TM gap above band 3 of a hexagonal photonic crystal of round rods, with plane group p31m

Light in the plane of an infinite crystal obeys −∇²E = (2πν)² εE, for the field perpendicular to the plane, where ν is 1 over the vacuum wavelength. The cell is spanned by two unit vectors 120° apart. With centres in fractional coordinates, ε = 12 in discs of radius 0.11 centred at (0, 0.55), (0.45, 0.45) and (0.55, 0); and ε = 1 elsewhere. Bound max ν₃(k) and min ν₄(k) over the Brillouin zone.

Bounds, including that on |k|, are rounded outwards (lower ones down, upper ones up). So are the percentages that bound gap/midgap, which come from the printed bounds on ν.

Wave vectors are listed in the reciprocal basis, so exp(2πi G·r) is periodic for integers G = (h, j), and |G|² = (4/3)[h² + hj + j²]. The discs fill f = 3×π×0.11²/(√3/2) ≈ 0.1317 of the cell. So ε has mean 2.449 and Fourier coefficients 11 × f F S, where F = 2J₁(x)/x at x = 2π|G| × radius, and S is the mean of exp(−2πi G·r) over the centres. These are the first few, with each entry calculated from unrounded values:

G | G² | x | F | S | coefficient
(1, 0) | 4/3 | 0.80 | 0.922 | −0.301 | −0.402
(1, 1) | 4 | 1.38 | 0.779 | −0.364 + 0.402i | −0.411 + 0.454i
(2, 0) | 16/3 | 1.60 | 0.714 | 0.873 | 0.902
(2, 1) | 28/3 | 2.11 | 0.537 | −0.243 − 0.363i | −0.189 − 0.282i
(3, 0) | 12 | 2.39 | 0.436 | −0.059 | −0.037
(2, 2) | 16 | 2.76 | 0.305 | 0.642 − 0.075i | 0.284 − 0.033i
(3, 1) | 52/3 | 2.88 | 0.266 | −0.410 + 0.690i | −0.158 + 0.266i

Write [g] for a function's matrix in the kept plane waves. Ritz's method, with [ε], gives upper bounds. By Cauchy–Schwarz, multiplication by a positive g is at least the operator that is [1/g]⁻¹ on those waves and 0 on the rest. Apply that to g = c − ε, with a constant c > 12. The omitted waves then decouple and see ε = c. So replacing [ε] by c − [1/g]⁻¹ gives lower bounds, so long as each omitted wave has |k + G|² ≥ cν².

Symmetry and time reversal leave 1/12 of the zone, a triangle with corners Γ = (0, 0), M = (1/2, 0) and K = (1/3, 1/3). There |k| ≤ 0.667, so c = (least omitted |G| − 0.667)²/0.89², rounded down, serves up to ν = 0.89. Where a coarse search puts the edges:

waves | next G² | c | ν₃ at Γ | ν₄ at K | time
13 | 16/3 | 3.4 | ≤ 0.521, no lower bound | ≤ 0.799, no lower bound | 4 ms
43 | 52/3 | 15.4 | [0.461, 0.497] | [0.684, 0.765] | 13 ms
121 | 48 | 49.4 | [0.4898, 0.4955] | [0.7463, 0.7516] | 59 ms
349 | 388/3 | 144 | [0.49402, 0.49498] | [0.74993, 0.75087] | 0.9 s

With 349 waves, the symmetry points and corners have:

k | vacuum ν² | ν₃ | ν₄
Γ | 0, 4/3 (×6) | [0.494, 0.495] | [0.830, 0.833]
M | 1/3 (×2), 1 (×2) | [0.480, 0.482] | [0.751, 0.753]
K | 4/9 (×3), 16/9 (×3) | [0.437, 0.438] | [0.749, 0.751]

The quadratic form is convex in k. So on a triangle, the top Ritz value in the centre's three lowest states is greatest at a corner, and bounds ν₃ from above. Five triangles give ν₃ ≤ 0.5038:

corners | its ν there
Γ, (1/8, 0), (1/12, 1/12) | 0.5011, 0.4939, 0.4936
(1/12, 1/12), (1/4, 0), (1/6, 1/6) | 0.4956, 0.4930, 0.4838
(1/8, 0), (1/4, 0), (1/12, 1/12) | 0.4939, 0.4902, 0.4947
(1/6, 1/6), M, K | 0.4931, 0.5038, 0.4491
(1/4, 0), M, (1/6, 1/6) | 0.4919, 0.4874, 0.4886

For ν₄, take the lower-bound form, replace it by its tangent in k at the centre, and add a large penalty, of rank three, on its own three lowest states there. The least eigenvalue is then at most ν₄², and concave in k, so it's least at a corner. Five triangles give ν₄ ≥ 0.7257:

corners | its ν there
Γ, (1/4, 0), (1/6, 1/6) | 0.8138, 0.7832, 0.7679
(1/6, 1/6), (1/3, 1/12), K | 0.7675, 0.7525, 0.7257
(1/4, 0), M, (1/6, 1/6) | 0.7826, 0.7273, 0.7679
(1/3, 1/12), (5/12, 1/6), K | 0.7468, 0.7493, 0.7368
(1/3, 1/12), M, (5/12, 1/6) | 0.7555, 0.7446, 0.7448

Now bisect the worst cell repeatedly, each half keeping its parent's bound if that is better.

triangles | max ν₃ ≤ | min ν₄ ≥ | gap/midgap ≥ | time
1 + 1 | 0.5734 | 0.6941 | 19.0% | 0.3 s
5 + 5 | 0.5038 | 0.7257 | 36.0% | 2.3 s
20 + 20 | 0.4950 | 0.7480 | 40.7% | 9.6 s
20 + 80 | 0.4950 | 0.7499 | 40.9% | 33 s

So 0.4950 < ν < 0.7499 has no TM mode. Conversely ν₃ ≥ 0.49402 at Γ and ν₄ ≤ 0.75087 at K, which encloses both edges and limits the ratio to 41.3%. Before rounding, the cutoff's uncertainty in those two levels makes up nearly all of the enclosures' combined width. Those two Ritz states hold 92% and 44% of their electric energy where ε = 12.

TE modes fill this gap: band 1 runs from 0 at Γ to above 0.556 at K and band 2 runs from below 0.529 at M to above 0.879 at Γ.

With 151 waves and other sizes:

radius | max ν₃ | min ν₄
0.095 | [0.529, 0.539] | [0.781, 0.788]
0.105 | [0.501, 0.509] | [0.757, 0.765]
0.115 | [0.477, 0.484] | [0.729, 0.738]
0.125 | [0.457, 0.463] | [0.695, 0.705]

Raising ε anywhere lowers every frequency, so 0.539 < ν < 0.695 stays free of TM modes even if each radius errs independently by up to 0.015.